¹²⁸Sn in the d5/2–g7/2–s1/2–d3/2–h11/2 shell model with a contact force, spin 0

¹²⁸Sn is modelled as 28 neutrons outside an inert ¹⁰⁰Sn core, in the finite basis of the orbits 1d5/2, 0g7/2, 2s1/2, 1d3/2 and 0h11/2 at ε = 0, 0.2, 2.4, 2.6 and 3 MeV. They interact only through the contact force −C b³ δ(r₁ − r₂), for oscillator orbitals of length b, with C = 80 MeV. Bound E, the lowest of the 69 levels with spin I = 0 and either parity.

Bounds are rounded outwards (lower ones down, upper ones up). Gaps come from the printed numbers.

Some diagonal elements of the interaction V, in MeV:
s1/2–s1/2, J = 0: −2.56
s1/2–d3/2, J = 1, 2: 0, −0.48
s1/2–h11/2, J = 5, 6: −0.38, 0
d3/2–d3/2, J = 0, 2: −1.86, −0.37
d3/2–h11/2, J = 4…7: 0, −0.17, 0, −0.51
h11/2–h11/2, J = 0, 2, 4, 6, 8, 10: −3.79, −0.93, −0.49, −0.31, −0.20, −0.11
Between J = 0 pairs in d5/2, g7/2, s1/2, d3/2, h11/2, V ≈ [−2.80, −1.45, −1.04, −2.28, −1.68; −1.45, −3.06, −0.74, −1.18, −3.24; −1.04, −0.74, −2.56, −0.85, −0.85; −2.28, −1.18, −0.85, −1.86, −1.37; −1.68, −3.24, −0.85, −1.37, −3.79].

Average over all determinants of (d5/2)⁶ (g7/2)⁸ (s1/2)² (d3/2)⁴ (h11/2)⁸. Pair counts times means of the unrounded V are 15·(−0.5595) for d5/2–d5/2, 48·(−0.2094) for d5/2–g7/2, 12·(−0.3000) for d5/2–s1/2, 24·(−0.4662) for d5/2–d3/2, 48·(−0.1981) for d5/2–h11/2, 28·(−0.4375) for g7/2–g7/2, 16·(−0.1839) for g7/2–s1/2, 32·(−0.2094) for g7/2–d3/2, 64·(−0.3306) for g7/2–h11/2, 1·(−2.5599) for s1/2–s1/2, 8·(−0.3000) for s1/2–d3/2, 16·(−0.1730) for s1/2–h11/2, 6·(−0.6216) for d3/2–d3/2, 32·(−0.1981) for d3/2–h11/2 and 28·(−0.3443) for h11/2–h11/2. With Σε = 40.8, this centroid, taken without regard to spin, is −72.43.

H is the sum over 378 pairs of V + (ε₁ + ε₂)/27, whose lowest eigenvalues are at least −9.034 (J = 0⁺), −3.058 (J = 2⁺), −2.767 (J = 0⁺) and −1.729 (J = 0⁺). So E ≥ 378·(−9.034) ≥ −3414.86.

Minimizing ⟨H⟩ over two-body density matrices that obey necessary conditions gives a lower bound. Coupled to good angular momentum, the matrix has 160 entries, with ⟨I²⟩ = 0. D, Q and G require ⟨O†O⟩ ≥ 0 for O = aa, a†a† and a†a, and T1 and T2 require ⟨O†O + OO†⟩ ≥ 0 for a†a†a† and a†a†a, in blocks labelled by the rank and parity of O. Where a row's optimum clearly violates a block not yet imposed, one is named.
conditions | blocks, largest size | E ≥ | gap | violated eigenvalue | time
D | 17, 9 | −2209.198 | 19295% | G(1⁺): −45 | 0.1 s
DQ | 34, 9 | −105.873 | 204% | G(1⁺): −0.47 | 0.1 s
DG | 37, 14 | −84.011 | 5.1% | Q(0⁺): −0.73 | 0.3 s
DQG | 54, 14 | −83.489 | 0.38% | T2(11/2⁻): −0.0053 | 0.4 s
+T1 | 81, 37 | −83.489 | 0.38% | T2(11/2⁻): −0.0053 | 2 s
+T2 | 112, 118 | −83.450 | 0.027% | – | 70 s
From above, seniority 0 (14 states, 30 ms) gives −83.446 and diagonalization in the better parity sector (1,504 states, 0.9 s) gives −83.447. So −83.450 ≤ E ≤ −83.447 MeV, with the lower bound from the +T2 row, whose own certificate isn't printed. Gaps to that upper bound are shares of 11.017 MeV, the trial state's gain below the centroid.

In the trial state, the DQG certificate's squares make up its gap of 0.042 MeV (Q 89%, G 11%). Of its 20 G blocks, these matter most. Listed, from unrounded values, are the lowest eigenvalue at the DQ optimum, the MeV lost if the block is dropped, its squares' value in the trial state, and the main transitions in its leading square (where that is well determined).
block | eigenvalue | loss | value | transitions
(1⁺) | −0.47 | 2.3 | <0.001 | –
(3⁺) | −0.37 | 0.14 | <0.001 | 47% h11/2→h11/2, 28% d5/2→d5/2, 11% d3/2→d3/2
(5⁺) | −0.22 | 0.031 | <0.001 | 81% h11/2→h11/2, 12% d5/2→d5/2, 5% g7/2→g7/2
(7⁺) | −0.14 | 0.026 | <0.001 | 77% h11/2→h11/2, 23% g7/2→g7/2

The orbits' occupations (uncertified), and the number of pairs in the fullest J = 0 state:
optimum | d5/2 | g7/2 | s1/2 | d3/2 | h11/2 | pairs
DQ | 5.38 | 7.44 | 1.53 | 3.27 | 10.39 | 5.35
DQG | 5.71 | 7.54 | 1.74 | 3.51 | 9.49 | 2.52
+T1 | 5.71 | 7.54 | 1.74 | 3.51 | 9.49 | 2.52
+T2 | 5.71 | 7.53 | 1.74 | 3.50 | 9.52 | 2.52
seniority 0 | 5.71 | 7.53 | 1.74 | 3.50 | 9.52 | 2.52
diagonalization | 5.71 | 7.53 | 1.74 | 3.50 | 9.52 | 2.52

The lowest level of each of these spins, with the same H, has these two lower bounds and upper bound:
I | DQG | +T2 | E ≤
0 | −83.49 | −83.45 | −83.44
2 | −83.41 | −83.27 | −78.15
4 | −83.21 | −82.81 | −77.28
6 | −82.88 | −82.03 | −77.01
8 | −82.28 | −80.90 | −76.87
10 | −81.27 | −79.39 | −76.78
Above the I = 0 level, I = 2 lies at 0.17 to 5.30, I = 4 lies at 0.63 to 6.17 and I = 6 lies at 1.41 to 6.44 MeV, and I = 8 and 10 lie above it too.